Combining N-representability conditions on a budget: 8 electrons in 6 orbitals of trans-diazene with its H1–N2–N3–H4 dihedral at 180°

trans-diazene (H₂N₂, SMILES [H]/N=N/[H], with its heavy atoms numbered from the left), with its H1–N2–N3–H4 dihedral at 180°. Bond lengths in Å: N2–N3 1.23; N3–H4 1.04. We keep 8 electrons in 6 localized RHF/6-31G orbitals, and freeze the other 8. Filled in the mean field: 1 = σ(N3–H4), 2 = sp(N2), 3 = sp(N3), 4 = π(N2–N3). Empty: 5 = π*(N2–N3), 6 = σ*(N3–H4).

H = Σ h_pq E_pq + ½ Σ (pq|rs)(E_pq E_rs − δ_qr E_ps), where E_pq = a_p†a_q + b_p†b_q, and a and b annihilate up and down electrons. Our bounds are for this finite model, defined by these rounded integrals, with h_pq = h_qp, (pq|rs) = (qp|rs) = (rs|pq) and all others zero. Repulsion integrals under 5 were replaced by their mean field. All energies are in millihartree.
h11 = −4075, h22 = −3463, h33 = −3861, h44 = −3673, h55 = −3540, h66 = −2958, h12 = −42, h13 = −162, h16 = −560, h23 = 97, h26 = −3, h36 = 5, h45 = 241
(11|11) = 764, (11|22) = 303, (11|33) = 516, (11|44) = 435, (11|55) = 463, (11|66) = 675, (22|22) = 790, (22|33) = 285, (22|44) = 466, (22|55) = 505, (22|66) = 287, (33|33) = 790, (33|44) = 466, (33|55) = 505, (33|66) = 491, (44|44) = 515, (44|55) = 538, (44|66) = 402, (55|55) = 584, (55|66) = 428, (66|66) = 656
(13|13) = 28, (14|14) = 24, (15|15) = 28, (16|16) = 174, (24|24) = 36, (25|25) = 48, (34|34) = 36, (35|35) = 48, (36|36) = 34, (45|45) = 178, (46|46) = 11, (56|56) = 16
(11|12) = −17, (11|13) = 21, (11|16) = 55, (11|26) = 12, (11|36) = 42, (11|45) = −133, (22|12) = 9, (22|13) = −13, (22|16) = 31, (22|26) = −27, (22|36) = −10, (22|45) = 162, (33|13) = 25, (33|16) = 147, (33|26) = 11, (33|36) = −21, (33|45) = −162, (44|16) = 92, (44|23) = −8, (44|26) = −5, (44|36) = −11, (55|13) = 9, (55|16) = 110, (55|23) = −6, (55|26) = −6, (55|36) = −7, (66|12) = −15, (66|13) = 9, (66|16) = 11, (66|26) = 15, (66|36) = 34, (66|45) = −117
(12|16) = 6, (12|45) = 5, (13|16) = 19, (13|36) = 23, (13|45) = −18, (14|15) = −25, (14|34) = 14, (14|35) = −18, (14|46) = 13, (14|56) = −17, (15|25) = −5, (15|34) = −17, (15|35) = 21, (15|46) = −15, (15|56) = 19, (16|26) = −8, (16|36) = −14, (16|45) = −55, (24|25) = 41, (25|35) = −7, (26|45) = −10, (34|35) = −41, (34|46) = 7, (34|56) = −10, (35|46) = −9, (35|56) = 12, (36|45) = −8, (46|56) = −13

What is the best lower bound on the energy E of the lowest singlet that we can find, if the conditions that we add to P, Q and G may cost 500 in all? The variational 2-RDM (two-electron reduced density matrix) lower bound, or bootstrap, is a semidefinite program. Its unknowns are the one- and two-body moments (expectation values), and it minimizes ⟨H⟩ under conditions that the true state meets. The moments that it finds, the minimizer, need not be those of any state. They can be taken real, and averaged over spin rotations and the changes of orbitals' signs that leave H unchanged. We start with the sum rules ⟨N⟩ = 8, ⟨E_pq N⟩ = 8⟨E_pq⟩ and ⟨S²⟩ = 0, and with ⟨O†O⟩ ≥ 0 for every O that removes two electrons (the P condition), adds two (Q) or moves one (G).

For orbital 1, say, α1 = a1†a1, β1 = b1†b1, α1′ = 1 − α1, n1 = E11, m1 = 2 − n1, S1 is its spin, and z1, s1 and d1 project on zero, single and double occupation. A configuration lists the number of electrons in each orbital. The upper bound comes from a trial state, here the lowest singlet eigenvector, at −17717.292. Its main configurations, with their weights rounded down, are 222200 93.4%, 222020 4.9%, 022202 0.84%, 122111 0.25%, 202220 0.14%, 220220 0.10%. Numbers are computed in floating point unless they are called proved. Proved bounds are rounded outwards. Unproved energies and gains can be off by 1 in their last digit, as we round them so that they add up. Working uses the printed numbers, an expectation value given without working uses the unrounded moments, and a 0 may be a small number rounded.

P, Q and G give −17720.094, which leaves a gap of 2.802. We show a few of the moments, rounded, in units of 10⁻⁴. We mostly pick ones that differ a lot from the trial state's, or that a test below depends on.
moment | meaning | trial state | minimizer
m1m4 | holes in σ(N3–H4) times holes in π(N2–N3) | 49 | 113
m1n5 | holes in σ(N3–H4) times electrons in π*(N2–N3) | 60 | 147
m1n6 | holes in σ(N3–H4) times electrons in σ*(N3–H4) | 407 | 465
n5n6 | electrons in π*(N2–N3) times electrons in σ*(N3–H4) | 56 | 171
E31² | a pair from σ(N3–H4) to sp(N3) | 46 | 79
E61² | a pair from σ(N3–H4) to σ*(N3–H4) | −1888 | −1989
E51E64 | electrons from σ(N3–H4) to π*(N2–N3) and from π(N2–N3) to σ*(N3–H4) | 147 | 426
Against the trial state, the minimizer changes the terms of H that move no electrons by +3.49. Among the others, it saves most on moving two electrons from σ(N3–H4) and π(N2–N3) to π*(N2–N3) and σ*(N3–H4) (−1.88), then a pair from σ(N3–H4) to σ*(N3–H4) (−1.76), then a pair from sp(N3) to σ*(N3–H4) (−0.67).
With K = n5 + n6 electrons excited, ⟨K(K − 1)⟩/⟨K⟩ would be 1 for double excitations alone. It is 1.04 in the trial state and 1.21 in the minimizer, whose excitations come in larger bunches.

Erdahl's T1 condition is ⟨O†O + OO†⟩ ≥ 0 for any sum O of products of three annihilators. The three-body terms cancel. T2 is like T1, but for products of a creator followed by two annihilators. The negative eigenvalues of the whole T1 matrix, over spin orbitals, add up to −230 in those units, with most weight on products of the orbitals 156 (18%), 146 (16%), 166 (10%) and 456 (10%). Those of T2 add up to −2130, led by 4†16 (6%), 5†16 (5%), 1†16 (4%) and 6†46 (4%).

To find the numbered tests, we scan thousands of simple inequalities at the minimizer, and pick a few that it breaks, favouring short ones with a large estimated gain.

(1) This tests the amplitude for moving a pair from σ(N3–H4) to sp(N3) with the T1 operators u = a1b1a6 and v = a3b3a6, writing (u,v) for ⟨u†v + vu†⟩.
(u,u) = ⟨α1β1α6 + α1′β1′α6′⟩ = ⟨½ n6 + z1 − ½ m1n6⟩ = ½(263) + 105 − ½(465) = 4
(v,v) = ⟨α3β3α6 + α3′β3′α6′⟩ = ⟨½ n6 + z3 − ½ m3n6⟩ = ½(263) + 26 − ½(66) = 124.5
(u,v) = ⟨a3†b3†b1a1⟩ = ⟨½ E31²⟩ = ½(79) = 39.5
For O = 4u − v, (O,O) = 16(4) + 124.5 − 8(39.5) = −127.5, which is impossible. The trial state gives 54. Mixing in 127.5/181.5 ≈ 70% of the trial state would repair it, so alone it can close at most that much of the gap.

(2) An odd number of electrons in σ(N3–H4), π(N2–N3) and σ*(N3–H4) leaves a net spin. With Y = m1 − m4 − n6 + 1 and T = S1 + S4 + S6, Y + 2Tz is odd, so its square is at least 1, and averaging over rotations gives 3Y² + 4T² ≥ 3.
⟨Y²⟩ = ⟨1 + 3 m1 − m4 − n6 + 2 z1 + 2 z4 + 2 d6 − 2 m1m4 − 2 m1n6 + 2 m4n6⟩ = 10000 + 3(240) − 1039 − 263 + 2(105) + 2(506) + 2(119) − 2(113) − 2(465) + 2(113) = 9948
⟨T²⟩ = ⟨¾ s1 + ¾ s4 + ¾ s6 + 2 S1·S4 + 2 S1·S6 + 2 S4·S6⟩ = ¾(29) + ¾(28) + ¾(24) + 2(−18) + 2(−9) + 2(6) = 18.75
⟨3Y² + 4T² − 3⟩ = 3(9948) + 4(18.75) − 30000 = −81, which is impossible. The trial state gives 86.

T2′ extends T2 by letting each of its two squares add its own single annihilators, on any of the same orbitals, to O. Braces limit O to some orbitals. Three sets in braces give the orbitals for each of O's three factors. Doublet or quartet limits O to that spin. We can ask that a few orbitals have a positive reduced density matrix, with only the electron numbers and spins that the other orbitals can complete. Its higher moments are new unknowns, shared with any other condition on those orbitals.
A condition's cost is its number of Lagrange multipliers: one for an equation or inequality, and r(r + 1)/2 for each spin block with r rows, which makes 2034 for P, Q and G. Its least eigenvalue is that of its matrix at the current minimizer, in the moments' units, with a row for each distinct product of operators. Its gain is the rise in the bound when we add it and solve again. A density matrix has a row for each allowed state. Higher moments are chosen to make the least eigenvalue as large as possible, even where kept conditions share them.
These are the candidates, each tried on its own. Some come from the tests. The others are of types drawn at random, with any orbitals picked from many choices for a large estimated gain, at this minimizer or at the one with another candidate added.
condition | cost | least eigenvalue | gain
(a) (1) alone | 1 | – | 0.114
(b) T2 on {4,5}†{1,6}{1,6} | 39 | −21 | 0.518
(c) T2 on {1,3} | 39 | −3.5 | 0.023
(d) quartet T2 on {1,4,6} | 45 | −9.6 | 0.140
(e) density matrix of {1,4,6} | 91 | −1.3 | 0.325
(f) T1 on {1,2,3,6} | 220 | −9.0 | 0.412
(g) T1 on {1,4,5,6} | 220 | −17 | 0.241
(h) T2′ on {1,4,5}†{6}{1,4,6} | 297 | −18 | 0.443

Do the gains add? We try some pairs.
conditions | cost | sum of their gains | gain together
(a) and (b) | 40 | 0.632 | 0.521
(a) and (e) | 92 | 0.439 | 0.341
(a) and (g) | 221 | 0.355 | 0.308
(a) and (h) | 298 | 0.557 | 0.504
(b) and (f) | 259 | 0.930 | 0.743
(c) and (d) | 84 | 0.163 | 0.145
(c) and (g) | 259 | 0.264 | 0.246
(c) and (h) | 336 | 0.466 | 0.467
(d) and (h) | 342 | 0.583 | 0.481
(e) and (f) | 311 | 0.737 | 0.620
(e) and (g) | 311 | 0.566 | 0.519
(g) and (h) | 517 | 0.684 | 0.464
Of these pairs, (g) and (h) overlap most, by 0.220. No pair gains much more than its parts.

These are all the combinations that fit the budget and leave no room for another candidate.
conditions | cost | sum of their gains | gain together
(a), (b), (c), (d), (e) and (f) | 435 | 1.532 | 1.019
(a), (b), (c), (d), (e) and (g) | 435 | 1.361 | 0.828
(a), (b), (c), (d) and (h) | 421 | 1.238 | 0.615
(a), (b), (c), (e) and (h) | 467 | 1.423 | 0.828
(a), (b), (d), (e) and (h) | 473 | 1.540 | 0.820
(a), (b), (f) and (g) | 480 | 1.285 | 0.793
(a), (c), (d), (e) and (h) | 473 | 1.045 | 0.664
(a), (c), (f) and (g) | 480 | 0.790 | 0.615
(a), (d), (f) and (g) | 486 | 0.907 | 0.667
We keep (a), (b), (c), (d), (e) and (f). Adding up the separate gains would have chosen (a), (b), (d), (e) and (h), and lost 0.199.

The gap is now 1.783. What is still wrong with the minimizer?
moment | meaning | trial state | minimizer
m1n5 | holes in σ(N3–H4) times electrons in π*(N2–N3) | 60 | 121
m2n6 | holes in sp(N2) times electrons in σ*(N3–H4) | 6 | 41
n5n6 | electrons in π*(N2–N3) times electrons in σ*(N3–H4) | 56 | 149
E61² | a pair from σ(N3–H4) to σ*(N3–H4) | −1888 | −1925
E51E64 | electrons from σ(N3–H4) to π*(N2–N3) and from π(N2–N3) to σ*(N3–H4) | 147 | 269
Against the trial state, the minimizer changes the terms of H that move no electrons by +2.59. Among the others, it saves most on moving two electrons from σ(N3–H4) and π(N2–N3) to π*(N2–N3) and σ*(N3–H4) (−0.96), then a pair from σ(N3–H4) to σ*(N3–H4) (−0.64), then a pair from sp(N3) to σ*(N3–H4) (−0.63).

The negative eigenvalues of T1 add up to −111, led by 455 (16%), 146 (12%), 166 (10%) and 156 (9%). Those of T2 add up to −1329, led by 5†16 (5%), 6†56 (4%), 4†16 (4%) and 5†45 (4%).

Leaving out each addition in turn would lose 0.000, 0.399, 0.000, 0.000, 0.212 and 0.191. So quartet T2 on {1,4,6}, for one, could now be dropped. For comparison, P, Q and G would leave 1.410 with all of T1 at a cost of 2695, or 0.035 with all of T2′ at a cost of 30201.

For the conditions that we kept, the Lagrange multipliers write H as a constant plus terms with nonnegative expectation values (a sum-of-squares certificate, too long to print). Rounding them and the trial state, checking in exact arithmetic and rounding the result outwards proves −17719.075 ≤ E ≤ −17717.291.
Evaluating the certificate in the trial state shows where the remaining gap is, rounded so as to add up: 0.026 in P, 0.392 in Q, 0.786 in G, 0.244 in T2 on {4,5}†{1,6}{1,6}, 0.149 in the density matrix of {1,4,6} and 0.186 in T1 on {1,2,3,6}. The other conditions have under 0.001 each.